Anisotropic Rabi model with a Stark term: fourth level of a sector

A doublet (σz = ±1, σ₊ = σ₋† = |↑⟩⟨↓|) couples to an untruncated oscillator a. In units of a's quantum,
H = a†a + 1.5σz − 0.1σz a†a + 0.6(aσ₊ + a†σ₋) + 0.8(a†σ₊ + aσ₋).
Enclose the fourth-lowest eigenvalue E among the states that H connects to |0,↓⟩ (no quanta).

Bounds are rounded outwards (lower ones down, upper ones up). Gaps come from the printed numbers.

aσ₊ annihilates |0,↓⟩, and a†σ₊ and a†σ₋ alternately generate |0,↓⟩, |1,↑⟩, |2,↓⟩, |3,↑⟩, |4,↓⟩, …. In this chain d(n) = ⟨n|H|n⟩ and β(n) = ⟨n−1|H|n⟩², counting sites from 0.
|2j,↓⟩: d(2j) = 2j − 1.5 + 0.1(2j) = 2.2j − 1.5, β(2j) = 0.36(2j).
|2j+1,↑⟩: d(2j+1) = (2j+1) + 1.5 − 0.1(2j+1) = 1.8j + 2.4, β(2j+1) = 0.64(2j+1).
Thus d = −1.5, 2.4, 0.7, 4.2, 2.9, 6, 5.1, 7.8, … and β = 0, 0.64, 0.72, 1.92, 1.44, 3.2, 2.16, 4.48, ….

For any weight q > 0, a link can lower the energy by at most qψ(n)² + (β/q)ψ(n−1)², by a completed square. So H ≥ diag R, with R(n) = d(n) − q(n) − β(n+1)/q(n+1) and q(0) = 0. For the tail, q(2j) = 0.4(2j) and q(2j+1) = 0.5(2j+1) give
R(2j) = 2.2j − 1.5 − 0.4(2j) − 1.28 = 1.4j − 2.78,
R(2j+1) = 1.8j + 2.4 − 0.5(2j+1) − 0.9 = 0.8j + 1.
Beyond site 9, R(n) ≥ R(10) = 4.22 ≥ x = 2.789, so there the pivots of H − x, eliminated inwards by p(n) = d(n) − x − β(n+1)/p(n+1), are at least q(n). From q(10) = 4, rounding down:
p(9): 6.811 − 3.6/4 → 5.911
p(8): 4.511 − 5.76/5.911 → 3.536
p(7): 5.011 − 2.88/3.536 → 4.196
p(6): 2.311 − 4.48/4.196 → 1.243
p(5): 3.211 − 2.16/1.243 → 1.473
p(4): 0.111 − 3.2/1.473 → −2.062
p(3): 1.411 + 1.44/2.062 → 2.109
p(2): −2.089 − 1.92/2.109 → −3
p(1): −0.389 + 0.72/3 → −0.149
p(0): −4.289 + 0.64/0.149 → 0.006
With three negative pivots, Sylvester's law of inertia allows at most three levels below x, so E ≥ 2.789.

Cutting the chain after site 9 can only raise each level (Ritz). At x = 2.791, rounding up:
p(9): 6.809 → 6.809
p(8): 4.509 − 5.76/6.809 → 3.664
p(7): 5.009 − 2.88/3.664 → 4.223
p(6): 2.309 − 4.48/4.223 → 1.249
p(5): 3.209 − 2.16/1.249 → 1.48
p(4): 0.109 − 3.2/1.48 → −2.053
p(3): 1.409 + 1.44/2.053 → 2.111
p(2): −2.091 − 1.92/2.111 → −3
p(1): −0.391 + 0.72/3 → −0.151
p(0): −4.291 + 0.64/0.151 → −0.052
Four are negative, so E < 2.791.

Likewise, with more digits and enough sites to converge, for levels 1 to 5:
level | uncoupled | lower | upper
1 | −1.5 | −1.6723 | −1.6722
2 | 0.7 | −0.0701 | −0.0700
3 | 2.4 | 1.6199 | 1.6200
4 | 2.9 | 2.7893 | 2.7894
5 | 4.2 | 3.3761 | 3.3762
Levels 4 and 5 stay at least 0.586 apart.

Levels 3 to 5 have the mean spacing D ≈ 0.878. Each row is a separate certificate, whose pivots keep more digits than the worked ones.
last site kept | lower (pivots) | upper (chain cut there) | gap/D | time
3 | 0.02 (tail) | 4.72 | 5.4 | 4 ms
4 | 1.42 (tail) | 2.89 | 1.7 | 3 ms
6 | 2.783 | 2.800 | 0.019 | 3 ms
8 | 2.7888 | 2.7901 | 0.0015 | 3 ms
11 | 2.7893009 | 2.7893027 | 2.1e-6 | 3 ms
13 | 2.7893016767 | 2.7893016865 | 1.1e-8 | 4 ms
(tail): set by the least R further out.

The uncertified eigenvector's largest weights are 82.6% on |1,↑⟩, 6.6% on |2,↓⟩ and 2.9% on |0,↓⟩, with ⟨a†a⟩ ≈ 1.32 and ⟨σz⟩ ≈ 0.749.